A moment bootstrap for the infinite-U Hubbard model on the kagome lattice at n = 2/3

Spin-½ electrons move on an infinite two-dimensional lattice with sites A, B and C in each cell, and the operators c are projected so that no site is doubly occupied. Each cell's bonds, with the far end's cell offset in brackets, are A–B, A–C, B–C, B–A(1,0), C–A(0,1), B–C(1,−1). Each site has four bonds.

  H = −Σ_bonds t T_ij,

with T_ij = Σ_σ (c†_iσ c_jσ + h.c.) and n_i = n_i↑ + n_i↓. Here t = 1. There are n = 2/3 electrons per site, or 2 per cell, and e is the ground-state energy per site. Which families of operators raise the lower bound on e most?

Bounds on e are rounded outwards (lower ones down, upper ones up). Gaps and percentages come from the rounded bounds.

For any operators O_a, the matrix ⟨O_a† O_b⟩ is positive semidefinite. The expectation values (moments) of a ground state averaged over the symmetries of H obey this. So the least energy of all symmetric moments that do, and that have the given density, is a lower bound, which a sum of squares certifies. Sites are named by position, so B10 is site B of cell (1,0). The equation of motion
  [c↑(A11), H] = −[c↑(B01) + c↑(C10) + c↑(B11) + c↑(C11)] + 0.5 n(A11) [c↑(B01) + c↑(C10) + c↑(B11) + c↑(C11)] − (S(A11)·σ [c(B01) + c(C10) + c(B11) + c(C11)])↑
suggests which O to try, with S_i the spin at i and σ the Pauli matrices.

Positive density matrices on single bonds, kept throughout, give e ≥ −1.3334. At that optimum the amplitudes g = ⟨c†_i↑ c_j↑⟩ around a site have Σg² = 4 × 0.1667² ≈ 0.111, within Pauli's limit ⟨n↑⟩(1 − ⟨n↑⟩) = 0.333 × 0.667 ≈ 0.222. Operators are taken from windows: those of radius 0 to 5, counted in bonds, around the sites A00 B00 hold 2, 7, 17, 32, 52 and 75 sites. Taking as O every c_i and c†_i in the largest window gives −1.1598. That optimum has Σg² = 4 × 0.145² ≈ 0.084. The site is empty, spin up or spin down with probabilities 0.333, 0.3335 and 0.3335, and Cauchy–Schwarz limits Σg² to 0.333 × 0.3335 ≈ 0.111. With windows of radius 0, 1, 2, 3 and 5 this bound is −1.3334, −1.2372, −1.1896, −1.1695 and −1.1598.

Upper bounds come from trial states. Uncorrelated sites, filled at random, have energy 0. A Fermi sea with one fixed spin direction on each site (a net spin of 0.33 per site) gives e ≤ −0.6666. Separate strips holding 8/9 of the bonds, in matrix-product states of bond dimension 120, give e ≤ −0.8080. A gap is the distance from a lower bound to −0.8080, relative to the energy 0.8080 gained over the uncorrelated sites.

Each round now tries every remaining family and keeps the best. One-site operators fill the window of radius 2, and the others that of radius 1, which has 9 bonds. Here a pair i, j is a bond; a triple i, j, k is any three connected sites; l is two bonds from i; ñ_i = n_i − 2/3. Adjoints and all spin components are included. The 5-site ρ is the density matrix of the sites A01 B01 C01 C10 A11. A ground state also has ⟨[H, O]⟩ = 0, which is tried for number-conserving O of low degree whose equation needs no new moments. Trials above a size limit were skipped. Each entry is the rise of the rounded lower bound, in percent of the distance 0.3518 from −1.1598 to the upper bound, and 0 stands for anything under 0.05.
family | new moments at first | round 1 | round 2 | round 3 | round 4
{n_i, S_i, c†_i c_j} | 98 | 37.4 | 5.3 | 0 | 0
c_i c_j | 22 | 0 | 4.8 | 0 | 0
ñ_i c_j | 141 | 40.3 | 7.2 | kept | kept
S_i c_j | 171 | 57.5 | kept | kept | kept
S_i S_j | 29 | 0 | 0 | 0 | 0
ñ_i ñ_j | 13 | 0 | 0 | 0 | 0
c†_i c_j c_k | 977 | 36.7 | 3.4 | not tried | not tried
c†_i c_l | 44 | 0 | 0 | 0 | 0
S_i c_l | 255 | 2.1 | 2.4 | 0.9 | kept
5-site ρ | 182 | 54.9 | 7.2 | 0.7 | 0.6
⟨[H, O]⟩ = 0 | 0 | no equations | no equations | 0 | 0
Once S_i c_j is in, the gain from c_i c_j grows from 0% to 4.8%. Most of what 5-site ρ offered in round 1 is also supplied by S_i c_j. Most of what c†_i c_j c_k offered in round 1 is also supplied by S_i c_j.

In the ladder each row adds to those above it. The last columns are some uncertified means at one optimum. Sums and limits use their unrounded values.
added | moments | largest matrix | seconds for this solve alone | lower bound | gap | T_ij | S_i·S_j | Σg² | its Cauchy–Schwarz limit
bonds only | 4 | 2 | <0.1 | −1.3334 | 65% | 0.667 | −0.102 | 0.111 | 0.111
c_i | 59 | 75 | 0.2 | −1.1598 | 44% | 0.580 | −0.088 | 0.084 | 0.111
S_i c_j | 230 | 93 | 0.4 | −0.9574 | 18% | 0.479 | −0.084 | 0.057 | 0.111
ñ_i c_j | 416 | 111 | 0.8 | −0.9319 | 15% | 0.466 | −0.098 | 0.054 | 0.111
S_i c_l | 740 | 127 | 2 | −0.9288 | 15% | 0.464 | −0.100 | 0.054 | 0.111
5-site ρ | 854 | 127 | 2 | −0.9266 | 15% | 0.463 | −0.105 | 0.054 | 0.111
all the others at once | 2249 | 193 | 16 | −0.9171 | 14% | 0.459 | −0.105 | 0.053 | 0.111

From the bound −0.9266 after round 4, leaving out c_i costs 0.0458; S_i c_j costs 0.0356; S_i c_l costs 0.0027; ñ_i c_j costs 0.0023; 5-site ρ costs 0.0022.

Result: −0.9171 ≤ e ≤ −0.8080, a gap of 14%. The best mean-field energy found, −0.6666, is too high by 0.1414 to 0.2505.